Bound states of a waveguide link with two leads

· · · ↑
· A B C
D E · ·
· ↓ · ·

The lettered columns are 3, 3, 3 and 3 wide, and the rows, from the top, 4 and 4 high. Each arrow continues its row or column to infinity. With hard walls, bound the eigenvalues λₙ of −∇² below the continuum.

Bounds are rounded outwards (lower ones down, upper ones up). Gaps and binding energies come from the printed numbers.

The leads are 3 wide, so the continuum's edge is π²/9 = 1.096623. Cutting off the leads and separating these pieces, with Neumann conditions on all sides that aren't entirely wall, can only lower any level that lies below the edge:

piece | size | hard on | levels/π²
A | 3×4 | left, top | (1/6)² + (1/8)² = 25/576; too high: (1/6)² + (3/8)² = 97/576
B | 3×4 | bottom, top | 0 + (1/4)² = 1/16; too high: (1/3)² + (1/4)² = 25/144
C | 3×4 | right, bottom | (1/6)² + (1/8)² = 25/576; too high: (1/6)² + (3/8)² = 97/576
DE | 6×4 | left, right | (1/6)² + 0 = 1/36; (1/6)² + (1/4)² = 13/144; too high: (1/3)² + 0 = 1/9

With five values below 1/9, at most five levels lie there. Hard walls around ABC (9×4, with 97/1296) and DE (6×4, with 13/144) prove at least two.

Cut each lead off. A hard wall at the cut raises the levels. A Robin wall with the coefficient κ = √(t − ε), where t is that lead's threshold, can only lower any level that lies below the energy ε. With ε at the edge, finite elements (Lehmann–Goerisch from below, Ritz from above) bracket the count:

lead kept, in widths | Robin levels ≥ | hard levels ≤ | count | time
0 | 0.6056, 0.6578, 0.8859, 1.381 | 0.6765, 0.8067, 1.041, 1.495 | 3 | 0.2 s
1/2 | 0.6430, 0.7193, 0.9232, 1.275 | 0.6511, 0.7400, 0.9607, 1.437 | 3 | 0.2 s
3/2 | 0.6469, 0.7289, 0.9372, 1.159 | 0.6472, 0.7296, 0.9406, 1.307 | 3 | 0.2 s

Putting ε at each level gives the lower bounds below, and trial tails that decay at the rate κ give the upper ones. Binding is the edge minus the upper bound.

n | κ | lower | upper | binding/edge | gap/binding
1 | 0.6704 | 0.647060 | 0.647077 | 41.0% | 0.0038%
2 | 0.606 | 0.729228 | 0.729236 | 33.5% | 0.0022%
3 | 0.3971 | 0.938844 | 0.938851 | 14.4% | 0.0044%

So exactly three levels lie below the edge. The maps give the trial probabilities in percent (uncertified), with the sign of ψ, or ± where both signs matter.

n = 1, with 2% in the leads:
 · 24 33 12
 8 21  ·  ·

n = 2, with 4% in the leads:
  ·  ±2 −19 −16
+20 +39   ·   ·

n = 3, with 9% in the leads:
  · +35 ±13 −33
 −4  ±6   ·   ·